He⁺ at 1.5 bohr from a dielectric, m = 1: a lower bound from the local energy, built term by term

An electron is kept in z > 0 by a hard wall, and is at distance b from a nucleus B of charge 2, fixed on the z axis at z = 1.5. Its distance from B's mirror image A is a. The medium behind the wall gives each charge an image of −0.5 times that charge. E is the lowest level with angular momentum 1 about the z axis. In atomic units, without the constant Coulomb energy between A and B,
  H = −∇²/2 + V, with V = 1/a − 2/b − 1/(8z).
A large variational calculation gives E ≈ −0.243902 (computed), and the continuum for this symmetry starts at −0.0078125. The task is to prove a lower bound without a basis set.

Use the prolate spheroidal coordinates λ = (a + b)/3 and μ = (a − b)/3, and let p = λ² − μ², so that λ ≥ 1, 0 ≤ μ ≤ 1 and V = −1/(12λμ) − 2λ/(3p) − 2μ/p. The lowest state is unique and has no nodes beyond those that its symmetry forces, so it is χ times a function of λ and μ, where χ = x + iy. As ∇²χ = 0, ∇²(χf) = χΔf, where Δf = ∇²f + 2∇χ·∇f/χ. Then
  |∇λ|² = 4(λ² − 1)/(9p), |∇μ|² = 4(1 − μ²)/(9p), ∇λ·∇μ = 0, Δλ = 16λ/(9p), Δμ = −16μ/(9p).

The local energy of φ = χ exp(−S) is
  W = Hφ/φ = V + ΔS/2 − |∇S|²/2.
For any state ψ of this form, integration by parts gives ⟨ψ|H − W|ψ⟩ = ∫|∇ψ − ψ∇φ/φ|²/2 ≥ 0, so E ≥ inf W (Barta's inequality). Here S must be finite inside the region. It may have cusps, but no kink across a surface, which would add a delta function to W. W is concave in the coefficients of S, so optimizing them is a convex problem with one constraint for each configuration, and only a few constraints are active. Adding a multiple of f to S changes W at the rate Δf/2 − ∇S·∇f. It can raise the best bound by at most its coefficient times the sum of these rates, weighted by the active constraints' Lagrange multipliers. Limits are for ε → 0⁺. Where W diverges, the constraint is that its leading coefficient is not negative, and the rates are those of that coefficient. The rates use the printed coefficients. Multipliers and optimized values are only computed. The multipliers add up to 1, apart from those where W diverges, and negligible ones are left out. “Proved” means that W ≥ the bound, with its denominators cleared, was verified rigorously for all configurations by Bernstein subdivision. Proved bounds are rounded down, and the gaps and their percentages come from the bounds and E as printed.

Start with S = αλ + βμ + γ ln(λμ), for which
  W = −2γ(λ² − 1)/(9λ²p) − 2γ(1 − μ²)/(9μ²p) − 1/(12λμ) + 2(4α − 3)λ/(9p) − 2(4β + 9)μ/(9p) − 2(γ/λ + α)²(λ² − 1)/(9p) − 2(1 − μ²)(γ/μ + β)²/(9p).
With γ = −0.15, β = −1.62 and α = 1.4, E ≥ −0.5 is proved, which leaves a gap of 0.26 to the computed E.
At the optimum, the active constraints are:
  (1) λ = 1/ε + 1, μ = 0.69ε (far away): W → −2α²/9 − 20000γ²/42849 − 20000γ/42849 − 25/207, multiplier 0.72
  (2) λ = 1, μ = 0.38 (between A and B, 0.93 from B): multiplier 0.28
  (3) λ = 1 + ε, μ = 1 (at B): εW → 4α/9 − 4β/9 − 4/3, multiplier 0.32
Constraint (2) lies on λ = 1, where
  W = −2γ/(9μ²) − 1/(12μ) + 2(4α − 3)/(9(1 − μ²)) − 2(4β + 9)μ/(9(1 − μ²)) − 2(γ/μ + β)²/9.

Each new term comes from a scan of simple ones, with constants sized from the variational wave function. Every candidate in turn is added, with all the coefficients roughly optimized, and one is picked by how much of the gap it closes, with a penalty for a long Δf. The other candidates shown are sampled afterwards, favouring those that gain, but leaving out any that beat it or nearly tie. Pairs of the candidates shown are tried too, though some may be skipped. A pair is kept only if it looks clearly better than those tried that include the term picked and have no tiny coefficient. The search also tries dropping a term that it added earlier, or changing any constant in it. These tries are reported only when they are adopted.

Round 1. About 60 candidates are tried for a term δf, including these:
  f = λμ², Δf = 8(λ − 3λμ²)/(9p).
  f = ln(3 + λ² − μ²), Δf = (16(λ² − μ² − λ⁴ + μ⁴)/(3 + λ² − μ²)² − 8(2 − 5λ² − 5μ²)/(3 + λ² − μ²))/(9p).
  f = μ³, Δf = 8(μ − 3μ³)/(3p).
  f = ln(3 + λ²), Δf = (8(5λ² − 1)/(3 + λ²) + 16(λ² − λ⁴)/(3 + λ²)²)/(9p).
  f = μ², Δf = 8(1 − 5μ²)/(9p).
  f = ln(λ), Δf = 4(1/λ² + 3)/(9p).
  f = λμ³, Δf = 8λ(3μ − 7μ³)/(9p).
With all the coefficients optimized again:
  f | rates at (1), (2), (3) | weighted sum | best δ | bound
  λμ² | 0, 0.97, −0.44 | 0.13 | 0.097 | −0.475
  ln(3 + λ² − μ²) | 0, 0.32, 0.59 | 0.28 | 0.86 | −0.381
  μ³ | 0, 0.72, −1.3 | −0.21 | no gain (meaning under about 1% of what is left to gain)
  ln(3 + λ²) | 0, 0.52, 0.22 | 0.22 | 1.1 | −0.381
  μ² | 0, 0.82, −0.89 | −0.055 | no gain
  ln(λ) | 0, 1.0, 0.44 | 0.42 | 0.77 | −0.291
  λμ³ | 0, 0.78, −0.89 | −0.066 | no gain
Keep ln(λ), so that S = αλ + βμ + γ ln(λμ) + δ ln(λ).
With δ = 0.8, γ = −0.5, β = −1.2 and α = 1.05, E ≥ −0.292 is proved, which leaves a gap of 0.048.
At the optimum, the active constraints are:
  (1) λ = 2.73, μ = 0.24 (3.7 from B): multiplier 0.87
  (2) λ = 1.38, μ = 1 (on the axis, 0.57 from B): multiplier 0.13
Constraint (2) lies on μ = 1, where
  W = −2(γ + δ)/(9λ²) − 1/(12λ) − 2(4β − 4δ + 9)/(9(λ² − 1)) + 2(4α − 3)λ/(9(λ² − 1)) − 2(γ/λ + δ/λ + α)²/9.

Round 2. About 55 candidates are tried for a term ηf, including these:
  f = λμ³.
  f = ln(2 − μ), Δf = (16μ/(2 − μ) − 4(1 − μ²)/(2 − μ)²)/(9p).
  f = ln(0.5 + λμ), Δf = 4(μ² − λ²)/(9p(0.5 + λμ)²).
  f = μ/λ, Δf = −8(μ/λ³ + 3μ/λ)/(9p).
  f = μ⁴, Δf = 16(3μ² − 7μ⁴)/(9p).
  f = λμ/(2 + λμ), Δf = −16/(9(2 + λμ)³).
With all the coefficients optimized again:
  f | rates at (1), (2) | weighted sum | best η | bound
  λμ³ | 0.18, −3.3 | −0.27 | −0.064 | −0.280
  ln(2 − μ) | −0.098, 0.98 | 0.042 | 0.89 | −0.273
  ln(0.5 + λμ) | 0.18, −0.36 | 0.11 | 0.49 | −0.263
  μ/λ | 0.066, −0.96 | −0.067 | −0.17 | −0.284
  μ⁴ | 0.028, −3.9 | −0.48 | −0.071 | −0.276
  λμ/(2 + λμ) | 0.066, −0.12 | 0.042 | 1.3 | −0.264
Keep ln(0.5 + λμ), so that S = αλ + βμ + γ ln(λμ) + δ ln(λ) + η ln(0.5 + λμ).
With η = 0.5, δ = 0.8, γ = −0.81, β = −1.33 and α = 1.01, E ≥ −0.2633 is proved, which leaves a gap of 0.019.
At the optimum, the active constraints are:
  (1) λ = 2.76, μ = 0.38 (3.6 from B): multiplier 0.52
  (2) λ = 2.1, μ = 1 (on the axis, 1.7 from B): multiplier 0.43
  (3) λ = 1, μ = 0.3 (between A and B, 1.1 from B): multiplier 0.05

Round 3. About 55 candidates are tried for a term ζf, including these:
  f = μ⁴/λ², Δf = 8(2μ²/λ² − μ⁴/λ⁴ − 5μ⁴/λ²)/(3p).
  f = μ⁶, Δf = 8(5μ⁴ − 9μ⁶)/(3p).
  f = μ⁴.
  f = μ².
With all the coefficients optimized again:
  f | rates at (1), (2), (3) | weighted sum | best ζ | bound
  μ⁴/λ² | 0.0089, −0.17, 0.36 | −0.050 | −0.10 | −0.2603
  μ⁶ | 0.020, −1.6, 0.072 | −0.67 | −0.019 | −0.2589
  μ⁴ | 0.063, −1.0, 0.37 | −0.38 | −0.037 | −0.2572
  μ² | 0.12, −0.52, 1.2 | −0.10 | −0.17 | −0.2539
Keep μ², so that S = αλ + βμ + γ ln(λμ) + δ ln(λ) + η ln(0.5 + λμ) + ζμ².
With ζ = −0.17, η = 0.36, δ = 0.97, γ = −0.94, β = −0.81 and α = 1.002, E ≥ −0.2541 is proved, which leaves a gap of 0.010.
At the optimum, the active constraints are:
  (1) λ = 1.94, μ = 0.73 (1.8 from B): multiplier 0.7
  (2) λ = 5.74, μ = 0.19 (8.3 from B): multiplier 0.28
  (3) λ = 1, μ = 0.2 (between A and B, 1.2 from B): multiplier 0.02

Round 4. Try other constants in the term ln(0.5 + λμ), written as ln(k + λμ):
  k = 0.2: −0.2583
  k = 1: −0.2533
  k = 3: −0.2520
Keep k = 3, so that S = αλ + βμ + γ ln(λμ) + δ ln(λ) + η ln(3 + λμ) + ζμ².
With ζ = −0.28, η = 0.53, δ = 1, γ = −0.89, β = −0.587 and α = 1.013, E ≥ −0.2521 is proved, which leaves a gap of 0.0082.
At the optimum, the active constraints are:
  (1) λ = 2.05, μ = 0.74 (2.0 from B): multiplier 0.79
  (2) λ = 30, μ = 0.045 (45 from B): multiplier 0.16
  (3) λ = 1.22, μ = 0.23 (1.5 from B): multiplier 0.05

Round 5. About 35 candidates are tried for a term κf, including these:
  f = μ⁴.
  f = μ/(1 + λ), Δf = −8μ/(3(1 + λ)(λ² − μ²)).
  f = λμ³.
  f = ln(1 + λ + μ), Δf = (16(λ − μ)/(1 + λ + μ) + 4(μ² − λ²)/(1 + λ + μ)²)/(9p).
  f = μ⁴/λ, Δf = 8(6μ²/λ − μ⁴/λ³ − 15μ⁴/λ)/(9p).
With all the coefficients optimized again:
  f | rates at (1), (2), (3) | weighted sum | best κ | bound
  μ⁴ | 0.064, 0.0000090, 0.15 | 0.058 | 0.048 | −0.2495
  μ/(1 + λ) | −0.017, 0.00029, 0.49 | 0.011 | 0.38 | −0.2491
  λμ³ | 0.028, 0.0035, 0.48 | 0.047 | 0.012 | −0.2514
  ln(1 + λ + μ) | −0.021, −0.014, 0.67 | 0.015 | 0.24 | −0.2499
  μ⁴/λ | 0.041, 0.00000030, 0.12 | 0.038 | 0.048 | −0.2502
Keep μ/(1 + λ), so that S = αλ + βμ + γ ln(λμ) + δ ln(λ) + η ln(3 + λμ) + ζμ² + κμ/(1 + λ).
With κ = 0.4, ζ = −0.26, η = 0.7, δ = 1.02, γ = −0.9, β = −0.812 and α = 1.009, E ≥ −0.2493 is proved, which leaves a gap of 0.0054.
At the optimum, the active constraints are:
  (1) λ = 2.9, μ = 0.75 (3.2 from B): multiplier 0.66
  (2) λ = 1.45, μ = 0.73 (1.1 from B): multiplier 0.2
  (3) λ = 1.93, μ = 0.21 (2.6 from B): multiplier 0.11
  (4) λ = 8.4, μ = 0.15 (12 from B): multiplier 0.03

Round 6. About 30 candidates are tried for a term νf, including these:
  f = 1/λ², Δf = −8(3/λ⁴ + 1/λ²)/(9p).
  f = μ⁶.
  f = μ⁴.
  f = ln(10 + λ²), Δf = (8(5λ² − 1)/(10 + λ²) + 16(λ² − λ⁴)/(10 + λ²)²)/(9p).
  f = μ⁴/λ².
With all the coefficients optimized again:
  f | rates at (1), (2), (3), (4) | weighted sum | best ν | bound
  1/λ² | 0.030, −0.087, 0.043, 0.0015 | 0.0072 | no gain
  μ⁶ | 0.064, 0.38, 0.0046, 0.000061 | 0.12 | 0.018 | −0.2473
  μ⁴ | 0.020, 0.19, 0.049, 0.0013 | 0.057 | 0.054 | −0.2463
  ln(10 + λ²) | −0.0442, 0.126, 0.0398, −0.0777 | −0.0019 | no gain
  μ⁴/λ² | 0.012, 0.067, 0.013, 0.000019 | 0.023 | 0.014 | −0.2488
Keep μ⁴, so that S = αλ + βμ + γ ln(λμ) + δ ln(λ) + η ln(3 + λμ) + ζμ² + κμ/(1 + λ) + νμ⁴.
With ν = 0.054, κ = 0.41, ζ = −0.43, η = 0.68, δ = 1.072, γ = −0.946, β = −0.593 and α = 1.0023, E ≥ −0.2464 is proved, which leaves a gap of 0.0025.

In all, S = 1.0023λ − 0.593μ − 0.946 ln(λμ) + 1.072 ln(λ) + 0.68 ln(3 + λμ) − 0.43μ² + 0.41μ/(1 + λ) + 0.054μ⁴
gives E ≥ −0.2464. The gap is 0.98% of the first one, and 1.1% of the binding energy. Optimized, all the terms give −0.2463, and leaving out one that was added earlier would give:
  without ln(λ): −0.345
  without ln(3 + λμ): −0.2623
  without μ²: −0.2543
  without μ/(1 + λ): −0.2495